# A lower bound from local energies: H₄⁻ as a flat three-armed star with edges of 0.80 Å

H₄⁻, as a flat three-armed star (centre last) with edges of 0.80 Å. We keep all 5 electrons, in 4 atom-centred combinations of ROHF/STO-6G orbitals of the doublet. They are 1 = s(H1), 2 = s(H2), 3 = s(H3), 4 = s(H4). Only the Coulomb integrals (pp|qq) are kept, and the mean field of the others is included in h.

H = Σ h_pq E_pq + ½ Σ (pq|rs) (E_pq E_rs − δ_qr E_ps), where E_pq = a†_p↑ a_q↑ + a†_p↓ a_q↓. It is defined by these rounded integrals, in units of 10 millihartree, with h_pq = h_qp and (pq|rs) = (qp|rs) = (rs|pq). Any others are zero.
h11 = −156, h22 = −157, h33 = −157, h44 = −188, h12 = 3, h13 = 3, h14 = −41, h23 = 3, h24 = −40, h34 = −40
(11|11) = 85, (11|22) = 33, (11|33) = 33, (11|44) = 53, (22|22) = 85, (22|33) = 33, (22|44) = 53, (33|33) = 85, (33|44) = 53, (44|44) = 108

Proved bounds are rounded outwards, and the gaps between them come from the printed numbers. Means, estimates and other approximate numbers below are rounded one at a time, so a list of them can miss its exact total in the last digit, and one that shows as zero may just be small. The bounds and gains that are used to compare choices come from unrounded coefficients, so a proof with rounded ones can differ from them. Choices that are combined are tuned again together, so their gains do not simply add.

The aim is to bound the lowest energy E with three up and two down electrons from below, using only a guess at the sizes of the ground state's amplitudes.

## A trial state

For an upper bound use a Gutzwiller state ψ. Start from the determinant with these molecular orbitals, given as unnormalized combinations of orbitals 1 to 4:
two electrons in each of (4, 10, −2, 5) and (4, −2, 10, 5)
one up electron in (2, −1, −1, 0)
Expand it in occupations of the original orbitals, and multiply each term by g_p for every doubly occupied p, with g = (0.7, 0.7, 0.7, 0.9).
Let z1 be the number of electrons in orbital 1 minus one, m1 its up electrons minus its down electrons, and so on. Summing exactly over the determinants of ψ gives, after rounding,
⟨z⟩ ≈ (0.07, 0.52, 0.52, −0.11)
⟨z²⟩ ≈ (0.22, 0.58, 0.58, 0.45)
The off-diagonal elements of h contribute −138.687 to its energy and the rest of H −339.716, both rounded up, so E ≤ −478.40.

## One square for each pair of determinants

Choose any positive number u_I for each determinant I. If H connects I and J by the element t, take the vector v = u_J |I⟩ ± u_I |J⟩, with the sign of t. The nonnegative operator |t| v v†/(u_I u_J) has that same element, and has |t| u_J/u_I and |t| u_I/u_J on its diagonal. Subtracting one of these for every such pair leaves a diagonal operator, with the values
e_I = H_II − Σ_J |H_IJ| u_J/u_I, summed over J ≠ I.
So E is at least the lowest of these local energies, which is Barta's inequality. The off-diagonal elements of H are the h_pq, for an electron that moves between p and q. Measure the local energies from −353, the lowest H_II, and write a determinant by what each orbital holds.

Taking every u = 1 gives Gershgorin's bound.

The lowest local energies are those of these determinants, and of any with the same sum:
|↑2↑↓⟩: 0 − 3·40 − 2·41 − 2·3 = −208
|2↑↑↓⟩: 1 − 4·40 − 41 − 2·3 = −206
|22↑0⟩: 4 − 3·40 − 2·41 − 2·3 = −204
So E ≥ −353 − 208 = −561. The mean local energy, weighted by u², is about −119.54.
That mean is the energy of u itself when the signs are ignored, so no choice of u can give a bound above it.

## Improving the guess

Raising u for a determinant raises its own local energy and lowers its neighbours'. So u should grow where the local energy is lowest. Take u to be a product of factors g^f, like a Jastrow factor, where each f is a simple function of the occupations. These are the families to try:
- each orbital's charge: z1, z2, z3, z4
- Gutzwiller factors: z1², z2², z3², z4²
- each orbital's spin: m1, m2, m3, m4
- spins across the strong hops: m1 m4, m2 m4, m3 m4
- charges across the strong hops: z1 z4, z2 z4, z3 z4
- both ends of a strong hop charged: z1² z4², z2² z4², z3² z4²
- other pairs of charges: z1 z2, z1 z3, z2 z3
- other coupled spins: m1 m2, m1 m3, m2 m3
A family is promising if it accounts for much of the variation in the local energy. So each round shows the share of its variance, weighted by u², that a least-squares fit gains from the family. But the bound depends only on the lowest local energies, so a family helps only if it tells those determinants from their neighbours. The last column is the lowest local energy with that family added, when all the g are tuned to make it highest (computed, not proved). We take the best by that column, for up to four rounds. After each choice we tune the g with a preference for values near 1, round them, and then adjust them in steps of 0.01 to raise the bound. That preference, as well as the rounding, can leave the bound below the value in the table.

## Round 1

| family | share of the variance | lowest local energy |
| --- | --- | --- |
| each orbital's charge | 63% | −203.3 |
| Gutzwiller factors | 19% | −206.0 |
| each orbital's spin | 11% | −199.9 |
| spins across the strong hops | 33% | −205.2 |
| charges across the strong hops | 30% | −206.9 |
| both ends of a strong hop charged | 6% | −206.2 |
| other pairs of charges | 74% | −208.0 |
| other coupled spins | 7% | −204.0 |

Take each orbital's spin. Tuning, rounding and adjusting the g gives
u = 1.05^(m1) · 1.05^(m2) · 1.05^(m3) · 0.86^(m4)

The lowest local energies are those of these determinants, and of any with the same sum, where the ratios are shown rounded:
|↑2↑↓⟩: 0 − 202·0.81905 − 6·1.00000 ≈ −171.45
|↑220⟩: 3 − 121·0.819 − 80·1.221 − 6·1.000 ≈ −199.78
|22↑0⟩: 4 − 121·0.81905 − 81·1.22093 − 6·1.00000 ≈ −200.00
So E ≥ −353 − 200.01 = −553.01. The mean local energy, weighted by u², is about −122.94.

## Round 2

| family | share of the variance | lowest local energy |
| --- | --- | --- |
| each orbital's charge | 82% | −159.6 |
| Gutzwiller factors | 30% | −180.5 |
| spins across the strong hops | 28% | −181.5 |
| charges across the strong hops | 27% | −174.1 |
| both ends of a strong hop charged | 16% | −179.2 |
| other pairs of charges | 73% | −166.6 |
| other coupled spins | 2% | −188.7 |

Take each orbital's charge. Tuning, rounding and adjusting the g gives
u = 1.05^(m1) · 1.07^(m2) · 1.07^(m3) · 0.82^(m4) · 1.06^(z1) · 1.08^(z2) · 1.08^(z3) · 0.78^(z4)

The lowest local energies are those of these determinants, and of any with the same sum, where the ratios are shown rounded:
|↑2↑↓⟩: 0 − 80·0.55348 − 41·1.06129 − 40·1.06111 − 41·0.57466 − 3·1.00018 − 3·1.00000 ≈ −159.80
|↑2↓↑⟩: 0 − 80·0.9424 − 40·1.8068 − 6·1.0002 − 3·1.0383 − 3·1.0000 ≈ −159.78
|2↑↓↑⟩: 1 − 40·1.8068 − 41·0.9422 − 40·0.9424 − 6·1.0000 − 3·1.0383 − 3·0.9998 ≈ −159.71
So E ≥ −353 − 159.8 = −512.8. The mean local energy, weighted by u², is about −138.44.

## Round 3

| family | share of the variance | lowest local energy |
| --- | --- | --- |
| Gutzwiller factors | 66% | −142.8 |
| spins across the strong hops | 24% | −151.2 |
| charges across the strong hops | 24% | −151.4 |
| both ends of a strong hop charged | 41% | −149.2 |
| other pairs of charges | 12% | −155.9 |
| other coupled spins | 12% | −155.7 |

Take Gutzwiller factors. Tuning, rounding and adjusting the g gives
u = 1.05^(m1) · 1.07^(m2) · 1.07^(m3) · 0.82^(m4) · 1.12^(z1) · 1.14^(z2) · 1.14^(z3) · 0.69^(z4) · 0.85^(z1²) · 0.85^(z2²) · 0.85^(z3²) · 0.97^(z4²)

The lowest local energies are those of these determinants, and of any with the same sum, where the ratios are shown rounded:
|↑2↓↑⟩: 0 − 40·1.7775 − 40·0.9013 − 40·0.6512 − 3·1.0012 − 3·1.0000 − 3·0.7494 − 3·0.7233 ≈ −143.62
|↑2↑↓⟩: 0 − 41·1.0452 − 40·1.0439 − 40·0.5293 − 41·0.3967 − 40·0.3824 − 3·1.0012 − 3·1.0000 ≈ −143.35
|2↑↓↑⟩: 1 − 40·1.7775 − 41·0.9002 − 40·0.6512 − 6·0.7225 − 3·1.0372 − 3·0.9988 ≈ −143.50
So E ≥ −353 − 143.63 = −496.63. The mean local energy, weighted by u², is about −142.06.

## Round 4

| family | share of the variance | lowest local energy |
| --- | --- | --- |
| spins across the strong hops | 3% | −142.7 |
| charges across the strong hops | 4% | −142.7 |
| both ends of a strong hop charged | 41% | −142.3 |
| other pairs of charges | 4% | −142.7 |
| other coupled spins | 3% | −142.7 |

None of these closes a twentieth of the gap between the previous table's best and the upper bound, so stop.

## Where the slack is

The bound is about 18.23 below the upper bound. In ψ the squares account for 16.97 of that, and local energies above the lowest for 1.25. Rounding accounts for the remaining 0.01. A perfect u would make all the local energies equal, and give about −495.08 (computed, not proved), which is the lowest energy if every off-diagonal element of H is made negative. The rest of the way to E is the price of ignoring the signs, which can't all be favourable around every loop of moves.

## Result

So −496.63 ≤ E ≤ −478.40 is proved for this Hamiltonian. The window is 18.23 wide (about 182 millihartree). Diagonalizing in floating point gives E ≈ −478.57, which isn't part of the proof.

# The same method for H₄⁻ as a flat three-armed star with edges of 1.00 Å

H₄⁻, as a flat three-armed star (centre last) with edges of 1.00 Å. We keep all 5 electrons, in 4 atom-centred combinations of ROHF/STO-6G orbitals of the doublet. They are 1 = s(H1), 2 = s(H2), 3 = s(H3), 4 = s(H4). Only the Coulomb integrals (pp|qq) are kept, and the mean field of the others is included in h. Off-diagonal elements of h that are smaller than 30 millihartree are dropped.

H = Σ h_pq E_pq + ½ Σ (pq|rs) (E_pq E_rs − δ_qr E_ps), where E_pq = a†_p↑ a_q↑ + a†_p↓ a_q↓. It is defined by these rounded integrals, in units of 10 millihartree, with h_pq = h_qp and (pq|rs) = (qp|rs) = (rs|pq). Any others are zero.
h11 = −144, h22 = −145, h33 = −145, h44 = −176, h14 = −29, h24 = −28, h34 = −28
(11|11) = 83, (11|22) = 28, (11|33) = 28, (11|44) = 46, (22|22) = 83, (22|33) = 28, (22|44) = 46, (33|33) = 83, (33|44) = 46, (44|44) = 97

The aim is to bound the lowest energy E with three up and two down electrons from below, using only a guess at the sizes of the ground state's amplitudes.

## A trial state

For an upper bound use a Gutzwiller state ψ. Start from the determinant with these molecular orbitals, given as unnormalized combinations of orbitals 1 to 4:
two electrons in each of (20, 50, −9, 21) and (20, −9, 50, 21)
one up electron in (25, −12, −12, 0)
Expand it in occupations of the original orbitals, and multiply each term by g_p for every doubly occupied p, with g = (0.6, 0.55, 0.55, 0.9).
Summing exactly over the determinants of ψ gives, after rounding,
⟨z⟩ ≈ (0.11, 0.51, 0.51, −0.12)
⟨z²⟩ ≈ (0.20, 0.55, 0.55, 0.44)
The off-diagonal elements of h contribute −93.806 to its energy and the rest of H −335.907, both rounded up, so E ≤ −429.71.

## One square for each pair of determinants

The off-diagonal elements of H are the h_pq, for an electron that moves between p and q. Measure the local energies from −348, the lowest H_II, and write a determinant by what each orbital holds.

Taking every u = 1 gives Gershgorin's bound.

The lowest local energies are those of these determinants, and of any with the same sum:
|↑2↑↓⟩: 0 − 3·28 − 2·29 = −142
|2↑↑↓⟩: 1 − 4·28 − 29 = −140
|22↑0⟩: 15 − 3·28 − 2·29 = −127
So E ≥ −348 − 142 = −490. The mean local energy, weighted by u², is about −69.42.

## Improving the guess

Take u to be a product of factors g^f, like a Jastrow factor, where each f is a simple function of the occupations. These are the families to try:
- each orbital's charge: z1, z2, z3, z4
- Gutzwiller factors: z1², z2², z3², z4²
- each orbital's spin: m1, m2, m3, m4
- spins across the strong hops: m1 m4, m2 m4, m3 m4
- charges across the strong hops: z1 z4, z2 z4, z3 z4
- both ends of a strong hop charged: z1² z4², z2² z4², z3² z4²
- other pairs of charges: z1 z2, z1 z3, z2 z3
The last column is the lowest local energy with that family added, when all the g are tuned to make it highest (computed, not proved).

## Round 1

| family | share of the variance | lowest local energy |
| --- | --- | --- |
| each orbital's charge | 52% | −138.5 |
| Gutzwiller factors | 29% | −134.7 |
| each orbital's spin | 11% | −124.1 |
| spins across the strong hops | 34% | −131.5 |
| charges across the strong hops | 22% | −137.9 |
| both ends of a strong hop charged | 11% | −135.5 |
| other pairs of charges | 75% | −142.0 |

Take each orbital's spin. Tuning, rounding and adjusting the g gives
u = 1.05^(m1) · 1.05^(m2) · 1.05^(m3) · 0.86^(m4)

The lowest local energies are those of these determinants, and of any with the same sum, where the ratios are shown rounded:
|↑2↑↓⟩: 0 − 142·0.819 ≈ −116.30
|↑220⟩: 14 − 85·0.819 − 56·1.221 ≈ −123.99
|22↑0⟩: 15 − 85·0.819 − 57·1.221 ≈ −124.21
So E ≥ −348 − 124.22 = −472.22. The mean local energy, weighted by u², is about −72.49.

## Round 2

| family | share of the variance | lowest local energy |
| --- | --- | --- |
| each orbital's charge | 69% | −105.8 |
| Gutzwiller factors | 37% | −115.3 |
| spins across the strong hops | 30% | −116.4 |
| charges across the strong hops | 19% | −113.4 |
| both ends of a strong hop charged | 24% | −115.6 |
| other pairs of charges | 73% | −110.4 |

Take each orbital's charge. Tuning, rounding and adjusting the g gives
u = 1.05^(m1) · 1.08^(m2) · 1.08^(m3) · 0.81^(m4) · 1.05^(z1) · 1.08^(z2) · 1.08^(z3) · 0.81^(z4)

The lowest local energies are those of these determinants, and of any with the same sum, where the ratios are shown rounded:
|↑2↓↑⟩: 0 − 56·1.0000 − 28·1.7778 ≈ −105.78
|↑2↑↓⟩: 0 − 57·1.00 − 56·0.56 − 29·0.60 ≈ −105.76
|2↑↓↑⟩: 1 − 57·1.0000 − 28·1.7778 ≈ −105.78
So E ≥ −348 − 105.78 = −453.78. The mean local energy, weighted by u², is about −83.52.

## Round 3

| family | share of the variance | lowest local energy |
| --- | --- | --- |
| Gutzwiller factors | 67% | −89.7 |
| spins across the strong hops | 22% | −97.6 |
| charges across the strong hops | 22% | −97.9 |
| both ends of a strong hop charged | 41% | −96.0 |
| other pairs of charges | 15% | −101.8 |

Take Gutzwiller factors. Tuning, rounding and adjusting the g gives
u = 1.05^(m1) · 1.08^(m2) · 1.08^(m3) · 0.82^(m4) · 1.12^(z1) · 1.15^(z2) · 1.15^(z3) · 0.68^(z4) · 0.78^(z1²) · 0.77^(z2²) · 0.77^(z3²) · 0.96^(z4²)

The lowest local energies are those of these determinants, and of any with the same sum, where the ratios are shown rounded:
|↑220⟩: 14 − 56·1.054 − 56·0.607 − 29·0.385 ≈ −90.18
|22↑0⟩: 15 − 29·1.0382 − 28·1.0536 − 29·0.6332 − 28·0.6074 − 28·0.3601 ≈ −90.06
|↑↑↓2⟩: 19 − 28·1.7866 − 29·1.0451 − 28·1.0299 ≈ −90.17
So E ≥ −348 − 90.19 = −438.19. The mean local energy, weighted by u², is about −88.90.

## Round 4

| family | share of the variance | lowest local energy |
| --- | --- | --- |
| spins across the strong hops | 2% | −89.6 |
| charges across the strong hops | 2% | −89.5 |
| both ends of a strong hop charged | 34% | −89.2 |
| other pairs of charges | 2% | −89.5 |

Take both ends of a strong hop charged. Tuning, rounding and adjusting the g gives
u = 1.08^(m1) · 1.07^(m2) · 1.07^(m3) · 0.83^(m4) · 1.11^(z1) · 1.15^(z2) · 1.15^(z3) · 0.67^(z4) · 0.73^(z1²) · 0.73^(z2²) · 0.73^(z3²) · 0.92^(z4²) · 1.05^(z1² z4²) · 1.04^(z2² z4²) · 1.04^(z3² z4²)

The lowest local energies are those of these determinants, and of any with the same sum, where the ratios are shown rounded:
|↓↑↑2⟩: 19 − 56·1.0565 − 29·1.7105 ≈ −89.77
|02↑2⟩: 73 − 29·2.9394 − 29·1.7361 − 28·0.9675 ≈ −89.68
|↑022⟩: 74 − 28·3.046 − 28·1.833 − 29·0.934 ≈ −89.70
So E ≥ −348 − 89.77 = −437.77. The mean local energy, weighted by u², is about −88.95.

## Where the slack is

The bound is about 8.06 below the upper bound. In ψ the squares account for 7.04 of that, and local energies above the lowest for 1.02. A perfect u would make all the local energies equal, and give about −436.96 (computed, not proved), which is the lowest energy if every off-diagonal element of H is made negative. The rest of the way to E is the price of ignoring the signs, which can't all be favourable around every loop of moves.

## Result

So −437.77 ≤ E ≤ −429.71 is proved for this Hamiltonian. The window is 8.06 wide (about 81 millihartree). Diagonalizing in floating point gives E ≈ −429.87, which isn't part of the proof.

# The same method for H₄⁻ as a flat three-armed star with edges of 2.25 Å

H₄⁻, as a flat three-armed star (centre last) with edges of 2.25 Å. We keep all 5 electrons, in 4 atom-centred combinations of ROHF/STO-6G orbitals of the doublet. They are 1 = s(H1), 2 = s(H2), 3 = s(H3), 4 = s(H4). Only the Coulomb integrals (pp|qq) are kept, and the mean field of the others is included in h.

H = Σ h_pq E_pq + ½ Σ (pq|rs) (E_pq E_rs − δ_qr E_ps), where E_pq = a†_p↑ a_q↑ + a†_p↓ a_q↓. It is defined by these rounded integrals, in units of 10 millihartree, with h_pq = h_qp and (pq|rs) = (qp|rs) = (rs|pq). Any others are zero.
h11 = −98, h22 = −98, h33 = −98, h44 = −118, h14 = −4, h24 = −4, h34 = −4
(11|11) = 78, (11|22) = 14, (11|33) = 14, (11|44) = 23, (22|22) = 78, (22|33) = 14, (22|44) = 23, (33|33) = 78, (33|44) = 23, (44|44) = 78

The aim is to bound the lowest energy E with three up and two down electrons from below, using only a guess at the sizes of the ground state's amplitudes.

## A trial state

For an upper bound use a Gutzwiller state ψ. Start from the determinant with these molecular orbitals, given as unnormalized combinations of orbitals 1 to 4:
two electrons in each of (50, −10, 5, 13) and (9, 50, 8, 19)
one up electron in (−4, −4, 25, 2)
Expand it in occupations of the original orbitals, and multiply each term by g_p for every doubly occupied p, with g = (0.05, 0.05, 0.4, 0.35).
Summing exactly over the determinants of ψ gives, after rounding,
⟨z⟩ ≈ (0.13, 0.13, 0.14, 0.60)
⟨z²⟩ ≈ (0.13, 0.13, 0.14, 0.61)
The off-diagonal elements of h contribute −7.70 to its energy and the rest of H −270.80, both rounded up, so E ≤ −278.50.

## One square for each pair of determinants

The off-diagonal elements of H are the h_pq, for an electron that moves between p and q. Measure the local energies from −272, the lowest H_II, and write a determinant by what each orbital holds.

Taking every u = 1 gives Gershgorin's bound.

The lowest local energies are those of these determinants, and of any with the same sum:
|↑↑↓2⟩: 0 − 3·4 = −12
|2↑↑↓⟩: 2 − 5·4 = −18
|2↑↓↑⟩: 2 − 3·4 = −10
So E ≥ −272 − 18 = −290. The mean local energy, weighted by u², is about 17.25.

## Improving the guess

Take u to be a product of factors g^f, like a Jastrow factor, where each f is a simple function of the occupations. These are the families to try:
- each orbital's charge: z1, z2, z3, z4
- Gutzwiller factors: z1², z2², z3², z4²
- each orbital's spin: m1, m2, m3, m4
- spins across the strong hops: m1 m4, m2 m4, m3 m4
- charges across the strong hops: z1 z4, z2 z4, z3 z4
- both ends of a strong hop charged: z1² z4², z2² z4², z3² z4²
- other pairs of charges: z1 z2, z1 z3, z2 z3
The last column is the lowest local energy with that family added, when all the g are tuned to make it highest (computed, not proved).

## Round 1

| family | share of the variance | lowest local energy |
| --- | --- | --- |
| each orbital's charge | 3% | −17.6 |
| Gutzwiller factors | 95% | −8.4 |
| each orbital's spin | 1% | −13.5 |
| spins across the strong hops | 19% | −13.2 |
| charges across the strong hops | 2% | −12.6 |
| both ends of a strong hop charged | 48% | −12.0 |
| other pairs of charges | 33% | −18.0 |

Take Gutzwiller factors. Tuning, rounding and adjusting the g gives
u = 0.45^(z1²) · 0.45^(z2²) · 0.45^(z3²) · 0.64^(z4²)

The lowest local energies are those of these determinants, and of any with the same sum, where the ratios are shown rounded:
|↑↑↓2⟩: 0 − 12·0.703 ≈ −8.44
|2↑↑↓⟩: 2 − 4·1.422 − 16·0.288 ≈ −8.30
|22↑0⟩: 50 − 16·3.4722 − 4·0.7031 ≈ −8.37
So E ≥ −272 − 8.44 = −280.44. The mean local energy, weighted by u², is about −5.74.

## Round 2

| family | share of the variance | lowest local energy |
| --- | --- | --- |
| each orbital's charge | 29% | −7.5 |
| each orbital's spin | 1% | −7.6 |
| spins across the strong hops | 1% | −7.6 |
| charges across the strong hops | 29% | −7.5 |
| both ends of a strong hop charged | 7% | −8.3 |
| other pairs of charges | 29% | −7.5 |

Take each orbital's charge. Tuning, rounding and adjusting the g gives
u = 0.33^(z1²) · 0.33^(z2²) · 0.33^(z3²) · 0.66^(z4²) · 1.07^(z1) · 1.07^(z2) · 1.07^(z3) · 0.82^(z4)

The lowest local energies are those of these determinants, and of any with the same sum, where the ratios are shown rounded:
|↑↑↓2⟩: 0 − 12·0.6524 ≈ −7.83
|2↑↑↓⟩: 2 − 4·1.533 − 8·0.284 − 8·0.167 ≈ −7.74
|22↑0⟩: 50 − 16·3.5186 − 4·0.3832 ≈ −7.83
So E ≥ −272 − 7.84 = −279.84. The mean local energy, weighted by u², is about −6.80.

## Round 3

| family | share of the variance | lowest local energy |
| --- | --- | --- |
| each orbital's spin | 4% | −7.0 |
| spins across the strong hops | 4% | −7.0 |
| charges across the strong hops | 0% | −7.5 |
| both ends of a strong hop charged | 14% | −7.5 |
| other pairs of charges | 0% | −7.5 |

Take each orbital's spin. Tuning, rounding and adjusting the g gives
u = 0.37^(z1²) · 0.37^(z2²) · 0.37^(z3²) · 0.68^(z4²) · 1.04^(z1) · 1.04^(z2) · 1.04^(z3) · 0.89^(z4) · 1.03^(m1) · 1.03^(m2) · 1.03^(m3) · 0.92^(m4)

The lowest local energies are those of these determinants, and of any with the same sum, where the ratios are shown rounded:
|↑↑↓2⟩: 0 − 8·0.568 − 4·0.712 ≈ −7.39
|2↑↓↑⟩: 2 − 4·1.76 − 4·0.33 − 4·0.24 ≈ −7.32
|2↑↑↓⟩: 2 − 4·1.405 − 8·0.263 − 8·0.192 ≈ −7.26
So E ≥ −272 − 7.4 = −279.4. The mean local energy, weighted by u², is about −6.66.

## Round 4

| family | share of the variance | lowest local energy |
| --- | --- | --- |
| spins across the strong hops | 0% | −7.0 |
| charges across the strong hops | 0% | −7.0 |
| both ends of a strong hop charged | 3% | −7.0 |
| other pairs of charges | 0% | −7.0 |

None of these beats the previous table's best by more than 2 millihartree, so stop.

## Where the slack is

The bound is about 0.90 below the upper bound. In ψ the squares account for 0.76 of that, and local energies above the lowest for 0.13. Rounding accounts for the remaining 0.01. A perfect u would make all the local energies equal, and give about −279.02 (computed, not proved), which is the lowest energy if every off-diagonal element of H is made negative. The rest of the way to E is the price of ignoring the signs, which can't all be favourable around every loop of moves.

## Result

So −279.40 ≤ E ≤ −278.50 is proved for this Hamiltonian. The window is 0.90 wide (about 9.0 millihartree). Diagonalizing in floating point gives E ≈ −278.76, which isn't part of the proof.